Zero-point energy of ¹³²Xe¹⁹F⁺ from local energies

The ¹Σ⁺ state of ¹³²Xe¹⁹F⁺, not rotating, is modelled in cm⁻¹ on the whole line by

H = −4.913 d²/dx² + V, V = 19990y² + 1000y³ + 400y⁴, y = 1 − e⁻ˣ < 1.

Here x = 2.2(r − 1.876) for a bond length r in Å, and the reduced mass 16.607 u gives the kinetic coefficient K = 4.913. V was fitted to CCSD(T)/def2-TZVPP energies from 1.68 to 2.19 Å (rms error 10 cm⁻¹ about its unrounded minimum) and made to keep a single well outside that range; the rounded numbers define H.

Enclose the lowest eigenvalue E₀, and test the spectroscopic formulas for ¹³²Xe¹⁹F⁺ against it. All claims are about this model, not about experiment.

Bounds, including any figure marked "at least", are rounded outwards (lower ones down, upper ones up). Slacks and percentages come from the printed numbers.

Expanding, V = 19990(x² − 0.95x³ + 0.5283x⁴ + …). Perturbation theory then gives levels Y₀₀ + ωₑ(v + ½) − ωₑxₑ(v + ½)², with ωₑ = 2√(4.913·19990) = 626.772271, ωₑxₑ = 4.419930 and Dunham's constant Y₀₀ = 0.003455.

A Morse curve D(y − η)² has levels (2v + 1)√(KD)(1 − η) − K(v + ½)². With D = 19378.8 and η = −0.00045, V minus that curve is about −0.003924 − 17.44y + 611.2y² + 1000y³ + 400y⁴, which is at least −0.13 (lowest at y = 0.014). So

E₀ ≥ √(4.913·19378.8)·1.00045 − 4.913/4 − 0.13 ≥ 307.3.

For A = d/dx + W(y), H = K A†A + U with U = V − KW² + K(1 − y)dW/dy, so E₀ ≥ min U. A linear W repeats the Morse comparison. A term wy² in W would cancel the 1000y³ at w ≈ 1.60, and keeps U bounded below for |w| < √(400/4.913) = 9.02. Take

W = −0.475 + 63.784y + 1.594y²,
U ≈ 312.2623 − 0.005896y − 6.265y² + 0.9739y³ + 387.5y⁴.

U has minima 312.2368 at y = −0.091 and 312.2371 at y = 0.089, so E₀ ≥ 312.236. That removes 99% of the Morse bound's slack. It is still 0.048 under the best upper bound below, 312.284342. In an uncertified grid solution the discarded K⟨A†A⟩ accounts for 2.0×10⁻⁵ cm⁻¹, and the rest is the mean of U above the bound.

From above, take φ = exp(−63.34x − 63.8e⁻ˣ). Integrating by parts, 127.6⟨yⁿ⁺¹⟩ = (0.92 − n)⟨yⁿ⟩ + n⟨yⁿ⁻¹⟩, so ⟨y⟩ = 0.007210, ⟨y²⟩ = 0.0078324702, ⟨y³⟩ = 4.672×10⁻⁵ and ⟨y⁴⟩ = 0.0001834. The kinetic energy is 4.913·63.34/2, and

E₀ ≤ ⟨H⟩ ≈ 155.59471 + 156.57108 + 0.04672 + 0.07335, at most 312.2859.

The local energy Hφ/φ ≈ 312.41 − 25.08y − 8.072y² + 1000y³ + 400y⁴ has variance σ² = 2.8082. Also V ≥ 19400(y + 0.002)² − 3, which puts E₁ above 913.9. Temple's inequality, E₀ ≥ ⟨H⟩ − σ²/(E₁ − ⟨H⟩), then lowers ⟨H⟩ by 2.8082/(913.9 − 312.2859) ≈ 0.00467, to E₀ ≥ 312.2811.

Now multiply φ by a polynomial F(y). Any positive ψ gives Barta's bound E₀ ≥ min Hψ/ψ, which is the factorization with W = −ψ′/ψ; a linear program chooses F for it. Temple's bound uses the F of lowest energy (Ritz's). Each slack is the distance below 312.284342, relative to the anharmonic shift |E₀ − ωₑ/2| = 1.10.

degree ≤ | Barta | slack | Temple | slack | Ritz (upper) | time
0 | −1317.0 | 148000% | 312.2811 | 0.29% | 312.2859 | 200 ms
2 | 309.0 | 299% | 312.2813 | 0.28% | 312.2858 | 300 ms
4 | 312.11 | 16% | 312.284333 | 0.00082% | 312.284344 | 400 ms
6 | 312.2770 | 0.67% | 312.284341 | 9.1×10⁻⁵% | 312.284342 | 700 ms
8 | 312.28406 | 0.026% | 312.284341 | 9.1×10⁻⁵% | 312.284342 | 1.3 s

Barta's certificate for degree ≤ 6 is F = 1 + 0.015172y + 0.01406y² − 0.5202y³ − 0.555y⁴ − 0.357y⁵ + 0.403y⁶. Its local energy dips to 312.27727 at y = −0.185, 312.27701 at y = −0.021 and 312.27715 at y = 0.127, while φ has an rms width of 0.088 in y. Sturm's theorem shows that neither F nor (H − 312.277)(Fφ)/φ has a root with y ≤ 1.

Barta's bound passes Temple's for φ alone at degree 8. For ¹³²Xe¹⁹F⁺ the best enclosure is 312.284341 ≤ E₀ ≤ 312.284342 cm⁻¹. Hence ωₑ/2 = 313.39 is too high by at least 1.1, ωₑ/2 − ωₑxₑ/4 = 312.28115 is too low by at least 0.0031 and ωₑ/2 − ωₑxₑ/4 + Y₀₀ = 312.284608 is too high by at least 0.00026.

Gaps and ratios use the printed bounds unless stated. Intermediate decimals and uncertified values are each rounded from full precision. The final lower bound is the table's at degree 6, and the worked certificates are lower rungs.